Bounds on ground-state correlations in the Hubbard model on a chain with hexagons and four sites per cell at n = 1

Spin-½ electrons move on an infinite one-dimensional lattice with sites A, B, C and D in each cell. Each cell's bonds, with the far end's cell offset in brackets, are of four types:
  α: A–B
  β: B–D, C–A(1)
  γ: C–D
  δ: D–C(1)
Coordination numbers are 2 for A and B, and 3 for C and D.

  H = −Σ_bonds t T_ij + Σ_sites (U/2) q_i²,

with T_ij = Σ_σ (c†_iσ c_jσ + h.c.) and q_i = n_i − 1. Here t = 1 and U = 12. There is n = 1 electron per site, and e is the ground-state energy per site. What can be proved about ⟨q(A0)²⟩ and ⟨T(C0,D0)⟩ and about other local means, in any ground state averaged over the translations and point symmetries of H? Sites are named by position, so B1 is site B of cell 1.

Bounds and proved ranges are rounded outwards (lower ends down, upper ends up). Percentages and ratios come from the printed numbers.

Averaging also over spin rotations and the particle–hole symmetry changes none of the means bounded here. The state's expectation values (moments) have the given density, and obey four more kinds of constraint. Minimizing and maximizing a mean over all symmetric moments that do so is a semidefinite program, whose dual certifies the range.

Positivity: ⟨O†O⟩ ≥ 0 for every O on one bond, and for all linear combinations of the following. Operators are taken from windows: those of radius 0 to 3, counted in bonds, around the site A0 hold 1, 3, 6 and 11 sites. The largest supplies c_i; b_i. That of radius 2 supplies S_i; {n_i, n_i²}; c_i c_i; c†_i c_j; c_i c_j; q_i c_j; S_i c_j; c†_i c_j c_j; S_i S_j; S_i c_l. Here a pair i, j is a bond; l is two bonds from i; b_iσ = (2n_i,−σ − 1)c_iσ; S is the spin. Adjoints and all spin components are included. Positivity is also imposed for all O on the sites B0 C0 D0, A0 B0 D0, C0 D0 C1 and B0 D0 C1. These involve 727 moments and give e ≥ −0.2956.

Energy: a ground state lies below every trial state. Uncorrelated sites, filled at random so as to minimize just the on-site terms, have energy 0. A Hartree–Fock state (local spins up to 0.49, hardly any net spin) gives e ≤ −0.2060. Matrix-product states of bond dimension 16, 40 and 100 give e ≤ −0.2541, −0.2622 and −0.2633. So the moments' energy is held below −0.2633.

Stationarity: ⟨[H, O]⟩ = 0 for every number-conserving O. A search among O of low degree gave 32 independent equations with no new moments, raising the bound to −0.2942. Of five simple examples, the three most violated without stationarity follow. We write P_ij = c†_i↑ c†_i↓ c_j↓ c_j↑ + h.c., X_ij = Σ_σ (c†_iσ c_jσ + h.c.)(n_i,−σ − ½), Y_ij = Σ_σ (c†_iσ c_jσ + h.c.)(n_i,−σ − n_j,−σ)², S_ij = ½ c†_i σ c_j + h.c. (σ being the Pauli matrices) and R_kij = c†_k↑ c†_k↓ (c_i↓ c_j↑ + c_j↓ c_i↑) + h.c.
O = Σ_σ (n_i,−σ − ½) c†_iσ c_jσ − h.c., with i = B0, j = A0, gives after merging equivalent terms
  −1 + 2⟨q(A0)²⟩ − ⟨q(A0) q(B0)⟩ + 4⟨S(A0)·S(B0)⟩ + 2⟨P(A0,B0)⟩ + 6⟨Y(A0,B0)⟩ + ⟨X(A0,D0)⟩ − 0.5⟨q(B0) T(A0,D0)⟩ + 2⟨S(B0)·S(A0,D0)⟩ + ⟨R(B0,A0,D0)⟩ = 0.
From the best trial state's unrounded means these terms are about −1.000, 0.073, 0.020, −2.027, 0.039, 2.908, 0.011, 0.017, −0.076 and 0.034, with sum −0.001. Without stationarity, the moments found at the lowest and highest ⟨q(A0)²⟩ make it −1.65 and 1.91.
O = Σ_σ (n_i,−σ − ½) c†_iσ c_jσ − h.c., with i = B0, j = D0, gives after merging equivalent terms
  −1 + 2⟨q(A0)²⟩ + ⟨X(B0,C0)⟩ − ⟨q(B0) q(D0)⟩ + 4⟨S(B0)·S(D0)⟩ + 2⟨P(B0,D0)⟩ + 6⟨Y(B0,D0)⟩ + ⟨X(B0,C1)⟩ − 0.5⟨q(B0) T(A0,D0)⟩ + 2⟨S(B0)·S(A0,D0)⟩ + ⟨R(B0,A0,D0)⟩ = 0.
From the best trial state's unrounded means these terms are about −1.000, 0.073, 0.014, 0.015, −1.374, 0.031, 2.253, 0.012, 0.017, −0.076 and 0.034, with sum −0.001. Without stationarity, the moments found at the lowest and highest ⟨q(A0)²⟩ make it −0.91 and 0.76.
O = Σ_σ (n_i,−σ − ½) c†_iσ c_jσ − h.c., with i = D0, j = B0, gives after merging equivalent terms
  −1 + 2⟨q(C0)²⟩ + ⟨X(D0,A0)⟩ − ⟨q(B0) q(D0)⟩ + 4⟨S(B0)·S(D0)⟩ + 2⟨P(B0,D0)⟩ + 6⟨Y(B0,D0)⟩ − 0.5⟨q(D0) T(B0,C0)⟩ + 2⟨S(D0)·S(B0,C0)⟩ + ⟨R(D0,B0,C0)⟩ − 0.5⟨q(D0) T(B0,C1)⟩ + 2⟨S(D0)·S(B0,C1)⟩ + ⟨R(D0,B0,C1)⟩ = 0.
From the best trial state's unrounded means these terms are about −1.00000, 0.09502, 0.01821, 0.01527, −1.37400, 0.03054, 2.25294, 0.01522, −0.06754, 0.03043, 0.01367, −0.05772 and 0.02734, with sum −0.00062. Without stationarity, the moments found at the lowest and highest ⟨q(A0)²⟩ make it −0.80 and 0.57.

Stability: the state is a ground state of H − μN for some chemical potential μ, so ⟨O†[H − μN, O]⟩ ≥ 0. This is imposed for linear combinations of one-site operators from the window of radius 2. Particle–hole symmetry allows μ = 0, so they may add or remove particles. For Hermitian O it is the sum rule ⟨[O, [H, O]]⟩ ≥ 0:
  O = q(A1) gives ⟨T(A1,B1)⟩ + ⟨T(C0,A1)⟩ ≥ 0.

The table has the proved ranges as constraints are added, and then as some are weakened again.
constraints | ⟨q(A0)²⟩ | ⟨T(C0,D0)⟩ | seconds
single bonds and energy | 0.0000 to 0.3825 | −1.284 to 1.972 | <0.1
positivity and energy | 0.0130 to 0.0830 | 0.096 to 0.849 | 2
+ stationarity | 0.0280 to 0.0577 | 0.140 to 0.652 | 2
+ stability | 0.0280 to 0.0563 | 0.140 to 0.652 | 2
all four, with the mean-field ceiling −0.2060 | 0.0124 to 0.0674 | −0.039 to 0.715 | 2
no energy ceiling | 0.0000 to 0.0696 | −0.076 to 0.738 | 2
no energy ceiling and no stability | 0.0000 to 1.0000 | −1.067 to 1.066 | 2
For ⟨q(A0)²⟩, stationarity narrows the range by 58%, and stability then narrows it by 4.7%. With no ceiling it is 2.5 times as wide, and there stability cuts 93% of the range. For ⟨T(C0,D0)⟩, stationarity narrows the range by 32%. With no ceiling it is 1.6 times as wide, and there stability cuts 62% of the range.

With all constraints, the proved ranges are these, beside uncertified values.
mean | bonds apart | proved range | best trial state | mean field
⟨q(A0)²⟩ | 0 | 0.0280 to 0.0563 | 0.0363 | 0.0271
⟨q(D0)²⟩ | 0 | 0.040 to 0.078 | 0.048 | 0.040
⟨T(C0,D0)⟩ | 1 | 0.140 to 0.652 | 0.413 | 0.324
⟨T(B0,D0)⟩ | 1 | 0.203 to 0.615 | 0.392 | 0.327
⟨T(D0,C1)⟩ | 1 | 0.146 to 0.651 | 0.366 | 0.324
⟨T(A0,B0)⟩ | 1 | 0.203 to 0.645 | 0.496 | 0.329
⟨S(D0)·S(C1)⟩ | 1 | −0.659 to 0.087 | −0.301 | −0.240
⟨S(B0)·S(D0)⟩ | 1 | −0.664 to −0.039 | −0.344 | −0.243
⟨S(A0)·S(B0)⟩ | 1 | −0.714 to −0.024 | −0.507 | −0.247
⟨S(C0)·S(D0)⟩ | 1 | −0.661 to 0.103 | −0.371 | −0.240
⟨S(D0)·S(A2)⟩ | 2 | −0.344 to 0.235 | 0.125 | 0.233
⟨q(B0) q(D0)⟩ | 1 | −0.029 to −0.006 | −0.015 | −0.013
⟨q(A0) q(B0)⟩ | 1 | −0.031 to −0.006 | −0.020 | −0.014
⟨q(C0) q(D0)⟩ | 1 | −0.041 to 0.006 | −0.016 | −0.013
⟨q(D0) q(A2)⟩ | 2 | −0.024 to 0.023 | −0.0004 | −0.00009

The sign of the spin correlation is antiferromagnetic for ⟨S(B0)·S(D0)⟩ and ⟨S(A0)·S(B0)⟩, and left open for ⟨S(D0)·S(C1)⟩, ⟨S(C0)·S(D0)⟩ and ⟨S(D0)·S(A2)⟩. The ranges exclude the mean-field value of ⟨q(A0)²⟩. The energy itself is known to 12% of the 0.2633 gained over the uncorrelated sites: −0.2942 ≤ e ≤ −0.2633.